Gap between bands −2 and −1 in the continuum model of graphene twisted by 2°

Write wave vectors in the basis of two unit moiré reciprocal vectors, the second 60° anticlockwise of the first, so that G has integer entries and K = (1/3, 1/3). In one valley and in meV, layer 1 has 600 σ·p with p = k + G + K, and layer 2 has 600 σ·p with p = k + G − K. Tunnelling from 2 to 1 is T = Σ (40 + 120 σ·n) exp(iq·r), over q = (−1/3, −1/3), (2/3, −1/3), (−1/3, 2/3), where n is q's direction turned anticlockwise by 90°. Number the bands in order as …, −1, 1, …, continuing from the bare cones. Bound Δ = min E₋₁(k) − max E₋₂(k).

Bounds, including those on ‖W‖ and |k| below, are rounded outwards (lower ones down, upper ones up). Percentages and bounds on Δ come from the printed numbers.

T is 40 times one sum of three phases on its diagonal, and 120 times two others off it, and the three sums' squared sizes add up to 9. So W, which is all of H but the kinetic term, has ‖W‖ ≤ 3√(40² + 120²) ≤ 380.

H has no lowest level, so a truncated matrix A gives no bound by itself. In the window |E| < 350, and for |k| ≤ 0.578, an omitted wave keeps a margin d = 600(|G ± K| − 0.578) − 380 − 350. If every d is positive, the omitted block of H − E has an inverse between ±1/d, even while W is being switched on. So by the Schur complement, with N states kept, bands −2 and −1 lie between levels N/2 − 1 and N/2 of A − R and the same levels of A + R, where R = Σ W|p⟩⟨p|W/d over the omitted states. A bound counts only if it falls inside the window. Where a coarse search puts the edges:

states | least d | E₋₂ at (1/6, 0), in A | certified | E₋₁ at Γ, in A | certified
24 | 600(√(7/3) − 0.578) − 730 ≈ −160 | −213.35 | no bound | −123.16 | no bound
48 | 600(√(13/3) − 0.578) − 730 ≈ 172 | −213.07 | [−213.26, −212.83] | −123.01 | [−123.20, −122.80]
108 | 600(√(25/3) − 0.578) − 730 ≈ 655 | −213.065 | [−213.066, −213.065] | −123.018 | [−123.019, −123.018]

In A, E₋₂ is too low with 24 states, and E₋₁ is too low with 24 states and too high with 48 states. Threefold rotations leave 1/3 of the zone, a polygon with corners Γ = (0, 0), M′ = (1/2, −1/2), M = (0, 1/2), K′ = (2/3, −1/3) and K = (1/3, 1/3).

k | bare cones | E₋₂ | E₋₁
Γ | −346, −346 | [−224.6, −224.5] | [−123.1, −123.0]
M′ | −173, −173 | [−249.5, −249.4] | [−54.7, −54.6]
K | −346, 0 | [−303.3, −303.2] | [−0.1, 0.1]
K′ | −346, 0 | [−303.3, −303.2] | [−0.1, 0.1]

A is affine in k. On a triangle, the top Ritz value of A + R in the centre's states up to band −2 is convex, and so greatest at a corner. Six triangles give E₋₂ ≤ −172.0:

corners | top Ritz value there
Γ, M, (1/6, 1/6) | −172.0, −224.2, −235.3
Γ, (1/3, −1/6), K | −180.2, −186.3, −240.6
Γ, M′, (1/3, −1/6) | −172.0, −224.2, −235.3
(1/6, 1/6), M, K | −231.7, −230.5, −292.0
(1/3, −1/6), M′, K′ | −231.7, −230.5, −292.0
(1/3, −1/6), K′, K | −209.8, −272.7, −202.0

For E₋₁, add to A − R a large multiple of the projector on the centre's states up to band −2. By its rank, the least eigenvalue is still at most the level that bounds E₋₁. That is concave, and so least at a corner. Six triangles give E₋₁ ≥ −165.0:

corners | least eigenvalue there
Γ, M, (1/6, 1/6) | −165.0, −74.9, −78.6
Γ, (1/3, −1/6), K | −161.1, −120.2, −78.4
Γ, M′, (1/3, −1/6) | −165.0, −74.9, −78.6
(1/6, 1/6), M, K | −80.4, −73.1, −16.1
(1/3, −1/6), M′, K′ | −80.4, −73.1, −16.1
(1/3, −1/6), K′, K | −90.2, −46.7, −112.6

Conversely, E₋₂ ≥ −212.985 at (3/16, 0), found by the bisection below, and E₋₁ ≤ −123.018 at Γ, so Δ ≤ 89.967. The slack is the distance to that, as a share of its size. Now bisect the worst cell repeatedly, each half keeping its parent's bound if that is better.

triangles | max E₋₂ ≤ | min E₋₁ ≥ | Δ ≥ | slack | time
6 + 6 | −172.0 | −165.0 | 7.0 | 92% | 0.2 s
24 + 24 | −205.9 | −126.1 | 79.8 | 11% | 1.1 s
100 + 100 | −212.885 | −123.019 | 89.866 | 0.11% | 4.7 s

So 89.866 ≤ Δ ≤ 89.967 meV. Discarding the cells whose bounds rule them out puts the maximum within 0.19 of (3/16, 0) and the minimum within 0.00029 of Γ, up to symmetry.